Rydberg blockade on a 16-site patch of the Lieb lattice, at detuning Δ = 0

16 atoms sit on a square grid of spacing 1 (dots are empty):
  1  2  3  4
  5  .  6  .
  7  8  9 10
 11  . 12  .
 13 14 15 16
A radius of 1.6 blockades 29 pairs. No such pair may be doubly excited. In units of half the Rabi frequency, H = −Σ σˣᵢ − Δk on the allowed configurations, where k counts excited atoms and Δ = 0. Bound the lowest energy E₀.

Bounds, including those on Hψ/ψ, ⟨k⟩ and the cliques' levels, are rounded outwards (lower ones down, upper ones up). Widths come from the printed bounds.

Keeping the blockade only inside the cliques {1,2,5}, {3,4,6}, {7,8}, {9,10}, {11,13,14}, {12,15,16} enlarges the space, which can only lower the energy. Each clique is then a superatom whose drive grows as √size, with lowest level −√3 > −1.733 and −√2 > −1.415, so E₀ ≥ −4×1.733 − 2×1.415 = −9.762.

Off-diagonal elements are ≤ 0, so E₀ ≥ min Hψ/ψ for any ψ > 0 (Barta). The N(k) configurations with k excitations leave at most F(k) atoms free to be excited. Take ψ = 0.61ᵏ. Then Hψ/ψ (last column) is lowest for an excited set that leaves the most free:
k | N | such a set | its free atoms | F | −k/0.61 − 0.61F ≥
0 | 1 | {} | {1…16} | 16 | −9.76
1 | 16 | {1} | {3,4,6…16} | 13 | −9.57
2 | 91 | {1,3} | {7…16} | 10 | −9.38
3 | 233 | {1,7,13} | {3,4,6,9,10,12,15,16} | 8 | −9.8
4 | 279 | {1,3,7,13} | {9,10,12,15,16} | 5 | −9.61
5 | 147 | {1,3,7,9,13} | {15,16} | 2 | −9.42
6 | 27 | {1,3,7,9,13,15} | {} | 0 | −9.84
So this ψ gives E₀ ≥ −9.84. From above, ψ = 0.6ᵏ weights the rows by N×0.36ᵏ ≈ 1, 5.76, 11.8, 10.9, 4.69, 0.889, 0.0588. The unrounded weights give ⟨k⟩ ≥ 2.438, so E₀ ≤ −(2/0.6)⟨k⟩ ≤ −8.12.

Now let ψ be any function of k. Barta gives E₀ ≥ −9.6 if every ratio r(k) = ψ(k+1)/ψ(k) has F(k)r(k) ≤ 9.6 − k/r(k−1). Rounding each down:
  r(0) = 9.6/16 → 0.6
  r(1) = (9.6 − 1/0.6)/13 → 0.61
  r(2) = (9.6 − 2/0.61)/10 → 0.632
  r(3) = (9.6 − 3/0.632)/8 → 0.606
  r(4) = (9.6 − 4/0.606)/5 → 0.599
  r(5) = (9.6 − 5/0.599)/2 → 0.626
and finally 9.6 − 6/0.626 ≈ 0.015 ≥ 0. This is a tridiagonal eigenproblem with squared off-diagonals (k+1)F(k) = 16, 26, 30, 32, 25, 12. Rayleigh's upper bound replaces F(k) by its mean (k+1)N(k+1)/N(k), giving 16, 2²×91/16 ≈ 22.8, 3²×233/91 ≈ 23.0, 4²×279/233 ≈ 19.2, 5²×147/279 ≈ 13.2, 6²×27/147 ≈ 6.61.

Or each excited atom brings its own factor:
atoms | neighbours | factor | true occupation ≈
1, 13 | 1: {2,5} | 0.64 | 0.28
4, 16 | 4: {3,6} | 0.64 | 0.29
3, 15 | 3: {2,4,6} | 0.64 | 0.15
7 | 7: {5,8,11} | 0.64 | 0.24
10 | 10: {6,9,12} | 0.64 | 0.26
2, 14 | 2: {1,3,5,6} | 0.64 | 0.12
5, 11 | 5: {1,2,7,8} | 0.43 | 0.06
9 | 9: {6,8,10,12} | 0.64 | 0.15
6, 12 | 6: {2,3,4,8,9,10} | 0.43 | 0.02
8 | 8: {5,6,7,9,11,12} | 0.64 | 0.10
Of the 794 configurations, none is worse than the first of these three:
  none excited, all free: −12×0.64 − 4×0.43 ≥ −9.400
  {4,10,16} excited, {1,2,5,7,8,11,13,14} free: −3/0.64 − 6×0.64 − 2×0.43 ≥ −9.388
  {1,7,13} excited, {3,4,6,9,10,12,15,16} free: −3/0.64 − 6×0.64 − 2×0.43 ≥ −9.388
So E₀ ≥ −9.400, against −9.84 with one factor.

Barta's and Rayleigh's bounds, each optimized separately, with parameters counted after symmetry and widths relative to the 8.4132 that driving provably gains:
  ψ(k), from the two tridiagonal eigenvalues (6 parameters): [−9.5965, −8.1546], 17%
  a factor per excited atom (10 parameters): [−9.3809, −8.3912], 12%
  × a function of k (15 parameters): [−9.0151, −8.3954], 7.4%
  × a factor per free atom (23 parameters, 0.2 s): [−8.5277, −8.4122], 1.4%
  × pair factors at distance 2 in the blockade graph (41 parameters, 0.4 s): [−8.4852, −8.4125], 0.86%
  eigenvector (all 794 configurations): [−8.4133, −8.4132]

Elsewhere ψ(k) gives [−3.45, −3.26] at Δ = −4, [−17.09, −15.16] at Δ = 2 and [−120.61, −120.33] at Δ = 20. For large Δ the ends approach −6Δ − 12/Δ and −6Δ − 6.61/Δ.